Temple and Schur bounds for Fe₅ as a centred tetrahedron

All 5 sites are Fe³⁺ (s = 5/2). H = Σ J Sᵢ·Sⱼ over 10 bonds (model values, cm⁻¹):
J = 70 on 1–2
J = 60 on 1–3, 1–4, 2–3, 2–4, 3–4
J = 10 on 1–5, 2–5, 3–5
J = 9 on 4–5
Bound E(S), the lowest energy of total spin S, and find the ground state's spin.

Bounds are rounded outwards (lower ones down, upper ones up), and the squared elements w and the terms of Schur's sum are rounded up. Errors and differences come from the printed numbers.

With S(…) summing spins, H is H₀ = 70 S₁·S₂ + 60 S(1,2)·S₄ + 60 S(1,2,4)·S₃ + 10 S(1,2,3,4)·S₅ plus V = −S₄·S₅. If S(1,2), S(1,2,4) and S(1,2,3,4) have spins a, b and c, H₀ has Kambe's levels ε = 5 a(a+1) + 25 c(c+1) + 5 S(S+1) − 1181.25. Also −S₄·S₅ ≥ −(5/2)×(5/2) = −6.25.

By Weyl, a sector's nth level is at least its nth ε − 6.25; ρ is this bound for n = 2. Its first Kambe state has ⟨H⟩ = η ≥ E, where each bond of V adds J × projection factors × the dot product of the groups it joins. V's squared elements w to other states follow from 6j symbols, and only nonzero ones are listed. Temple gives E ≥ η − Σw/(ρ − η) if η < ρ. The Schur complement gives E ≥ L if L < ρ and Σ w/(ε − 6.25 − L) ≤ η − L.

S = 5/2, 111 multiplets: (a, b, c) = (0, 5/2, 0) at ε = −1137.5, (1, 5/2, 0) at −1127.5, (2, 5/2, 0) at −1107.5, (0, 5/2, 1) at −1087.5, …
  η = −1137.5 + 0 = −1137.5, and ρ = −1133.75.
  To (0, 5/2, 1) at −1087.5: w < 25.53
  Temple: E ≥ −1137.5 − 25.53/3.75 ≥ −1144.308, worse than Weyl's −1143.75.
  Schur: L = −1138.076 works, as 25.53/44.326 ≤ 0.576 ≤ 0.576.

S = 3/2, 84 multiplets: (a, b, c) = (0, 5/2, 1) at ε = −1112.5, (1, 3/2, 1) at −1102.5, (1, 5/2, 1) at −1102.5, (1, 7/2, 1) at −1102.5, …
  η = −1112.5 − 1×(1/2)×(−7/2) = −1110.75, and ρ = −1108.75.
  To (0, 5/2, 2) at −1012.5: w = 42/5 = 8.4
  Temple: E ≥ −1110.75 − 8.4/2 ≥ −1114.950.
  Schur: L = −1110.842 works, as 8.4/92.092 ≤ 0.0913 ≤ 0.092.

Diagonalization certifies −1138.00150 ≤ E(5/2) ≤ −1138.00149. Errors from that upper end, relative to η − E ≈ −1137.5 + 1138.00149 = 0.50149, with Schur and Ritz keeping the lowest Kambe states exactly:
  Weyl: ≥ −1143.75 (1146%)
  Temple: ≥ −1144.308 (1258%)
  1 to 3 states: ≥ −1138.076 (15%), ≤ −1137.5 (100%)
  8 to 11 states: ≥ −1138.00156 (0.014%), ≤ −1138.0004 (0.22%)
  20 states: ≥ −1138.00150 (<0.01%), ≤ −1138.00149 (<0.01%)
With the true second level, about −1128.001, in place of ρ, Temple's formula would give −1137.5 − 25.53/9.499 ≈ −1140.188, an error of 436%.

For other spins Weyl gives E(7/2) ≥ −1058.75 from (0, 5/2, 1), E(1/2) ≥ −1033.75 from (0, 5/2, 2), E(9/2) ≥ −913.75 from (0, 5/2, 2), and no less for the rest. So S = 5/2 is lowest, by between −1110.842 + 1138.00149 = 27.15949 and −1110.75 + 1138.0015 = 27.2515 cm⁻¹.